Band minimum with anisotropic spin–orbit coupling, in a hexagonal lattice with plane group p3m1

A spin-½ particle in the infinite plane has H = p² + 0.5 p₁σy − 0.25 p₂σx + V, where p₁ and p₂ are the components of −i∇ along ∇x and across it (on the side of ∇y), and

V = −0.2 C₁ + 0.2 C₂ + 0.2 C₃ − 0.1 C₄
C₁ = cos x + cos y + cos(x − y)
C₂ = sin x − sin y − sin(x − y)
C₃ = cos(2x − y) + cos(x − 2y) + cos(x + y)
C₄ = cos 2x + cos 2y + cos(2x − 2y)

The coordinates are the phases bᵢ·r of the cell's reciprocal basis, so ∇² = ∂x² + ∂x∂y + ∂y², with energies in units of ħ²b₁²/2m. Reciprocal vectors G = (h, j) have integer entries, and |G|² = h² + hj + j². Bound its least energy E₁ over all Bloch vectors.

Bounds are rounded outwards (lower ones down, upper ones up), and squared distances are rounded up. Percentages come from the printed numbers.

Term by term V ≥ −(0.2×3 + 0.2×3 + 0.2×3 + 0.1×3) = −2.1, and subdividing the cell proves V ≥ v = −0.351. First bound E₀, the least energy of p² + V, whose eigenfunction is positive and so fully symmetric.

function | t = p² | mean square
f₁ = 1 | 0 | 1
f₂ = cos x + cos y + cos(x − y) | 1 | 3/2
f₃ = sin x − sin y − sin(x − y) | 1 | 3/2
f₄ = cos(2x − y) + cos(x − 2y) + cos(x + y) | 3 | 3/2
f₅ = cos 2x + cos 2y + cos(2x − 2y) | 4 | 3/2
f₆ = sin 2x − sin 2y − sin(2x − 2y) | 4 | 3/2
f₇ = cos(3x − 2y) + cos(3x − y) + cos(2x − 3y) + cos(2x + y) + cos(x − 3y) + cos(x + 2y) | 7 | 3
f₈ = cos 3x + cos 3y + cos(3x − 3y) | 9 | 3/2

C₁f₁ = f₂
C₂f₁ = f₃
C₃f₁ = f₄
C₄f₁ = f₅
Vf₁ = −0.2 f₂ + 0.2 f₃ + 0.2 f₄ − 0.1 f₅
C₁f₂ = (3/2) f₁ + f₂ + f₄ + (1/2) f₅
C₂f₂ = −f₃ + (1/2) f₆
C₃f₂ = f₂ + f₅ + (1/2) f₇
C₄f₂ = (1/2) f₂ + f₄ + (1/2) f₇ + (1/2) f₈
Vf₂ = −0.3 f₁ − 0.05 f₂ − 0.2 f₃ − 0.3 f₄ + 0.1 f₅ + 0.1 f₆ + 0.05 f₇ − 0.05 f₈

Orthogonal to f₁ and f₂, p² + V ≥ t + v ≥ 1 − 0.351 = 0.649. So E = −0.127 is a lower bound if the Schur complement of p² + V − E on f₁ and f₂ is nonnegative. Each other function lowers that by at most the product of its couplings over t + v − E, which leaves [[a, b], [b, c]], with
a = 0.127 − 0.06/0.776 − 0.06/2.776 − 0.015/3.776 ≥ 0.024
c = 1.6155 − 0.06/0.776 − 0.135/2.776 − 0.03/3.776 − 0.0075/6.776 − 0.00375/8.776 ≥ 1.48
|b| = |−0.3 + 0.06/0.776 + 0.09/2.776 + 0.015/3.776| ≤ 0.1863
As a > 0 and ac ≥ b², E₀ ≥ −0.127. From above, f₁ + u f₂ has energy (−0.6 u + 1.425 u²)/(1 + 1.5 u²), and u = 0.2 gives E₀ ≤ −0.059. More functions give −0.09409 ≤ E₀ ≤ −0.09408.

Without V the least energy is min [p² − 0.5 |p|] = −0.0625, so E₁ ≥ −0.4135. Multiplying the minimizing spinor plane wave by that eigenfunction gives E₁ ≤ E₀ − 0.0625 ≤ −0.1565. Completing squares, H = (p₁ + 0.25σy)² + (p₂ − 0.125σx)² − 0.078125 + V. A gauge field, even a matrix one, can't bring the kinetic energy below that of the spinor's modulus, so this diamagnetic inequality gives E₁ ≥ E₀ − 0.078125 ≥ −0.1723. Or give a share s of p² to the spin terms and the rest to V, and add the two parts' least energies. These rows include the best of s = 0.1, 0.2, …, 0.9:

s | spin part ≥ | lattice part ≥ | E₁ ≥
0.4 | −0.1563 | −0.1277 | −0.2840
0.6 | −0.1042 | −0.1560 | −0.2602
0.8 | −0.0782 | −0.2024 | −0.2806

V's symmetries that keep the two axes, with the spin turned to match, and time reversal leave 1/4 of the zone, a quadrilateral with corners Γ = (0, 0), M = (1/2, 0), K = (1/3, 1/3) and K′ = (−1/3, 2/3). Keep 74 spinor waves, and use H ≥ p² − 0.5 |p| − 0.351 on the rest, with |p| ≥ |G| − max |k|, in a Schur complement at energy 0.4, to get a lower matrix. Cut the domain into cells, and let μ be the lower matrix's least eigenvalue at k, which is at most the lowest band there. For any point c, μ − |k − c|² is concave in k, so its least value at the corners bounds the whole cell. With rounded entries, eight triangles give E₁ ≥ −0.1663:

corners | μ there | c | squared distance to c | least difference
(−1/6, 1/3), (−1/12, 5/12), K′ | −0.0961, −0.0761, −0.0674 | (−0.22, 0.44) | 0.0086, 0.0161, 0.0386 | −0.1060
(−1/6, 1/3), (1/6, 1/6), (−1/12, 5/12) | −0.0961, −0.1447, −0.0761 | (0.1, 0.2) | 0.0534, 0.0034, 0.0409 | −0.1495
(−1/12, 5/12), (0, 1/2), K′ | −0.0761, −0.0365, −0.0674 | (−0.19, 0.52) | 0.0111, 0.0327, 0.0211 | −0.0885
Γ, (1/6, 1/6), (−1/6, 1/3) | −0.1034, −0.1447, −0.0961 | (0.1, 0.15) | 0.0475, 0.0059, 0.0559 | −0.1520
Γ, M, (1/6, 1/6) | −0.1034, −0.1038, −0.1447 | (0.25, 0) | 0.0625, 0.0625, 0.0209 | −0.1663
(1/6, 1/6), (0, 1/2), (−1/12, 5/12) | −0.1447, −0.0365, −0.0761 | (1/6, 1/6) | 0, 0.0834, 0.0625 | −0.1447
(1/6, 1/6), K, (0, 1/2) | −0.1447, −0.0674, −0.0365 | (0.17, 0.17) | 0.0001, 0.0801, 0.0817 | −0.1475
(1/6, 1/6), M, K | −0.1447, −0.1038, −0.0674 | (0.25, 0.12) | 0.0053, 0.0469, 0.0703 | −0.1507

Ritz's value at (1/4, 0), found by the bisection below, gives E₁ ≤ −0.158201. The slack is the distance to the best upper bound, as a share of E₀ − E₁ ≈ 0.0641. Now bisect the worst cell repeatedly, each half keeping its parent's bound if that is better. Here the corner values and distances aren't rounded.

method | E₁ ≥ | slack | time
diamagnetic | −0.1723 | 22% | –
sharing, s = 0.6 | −0.2602 | 159% | –
two triangles | −0.1918 | 52% | 9 ms
eight triangles | −0.1661 | 12% | 54 ms
30 triangles | −0.158252 | 0.080% | 0.2 s
120 triangles | −0.158214 | 0.020% | 0.96 s

So −0.158214 ≤ E₁ ≤ −0.158201. At Γ the band is at least −0.1034, so the minimum isn't there. The spin terms gain between 1.02 and 1.03 times what they do without V. At other couplings:

spin–orbit terms times | E₀ − E₁ | without V | a near-best k
0.5 | [0.0160, 0.0161] | 0.0156 | (0.13, 0)
1 | [0.0641, 0.0642] | 0.0625 | (0.25, 0)
1.5 | [0.1440, 0.1441] | 0.1406 | (0.38, 0)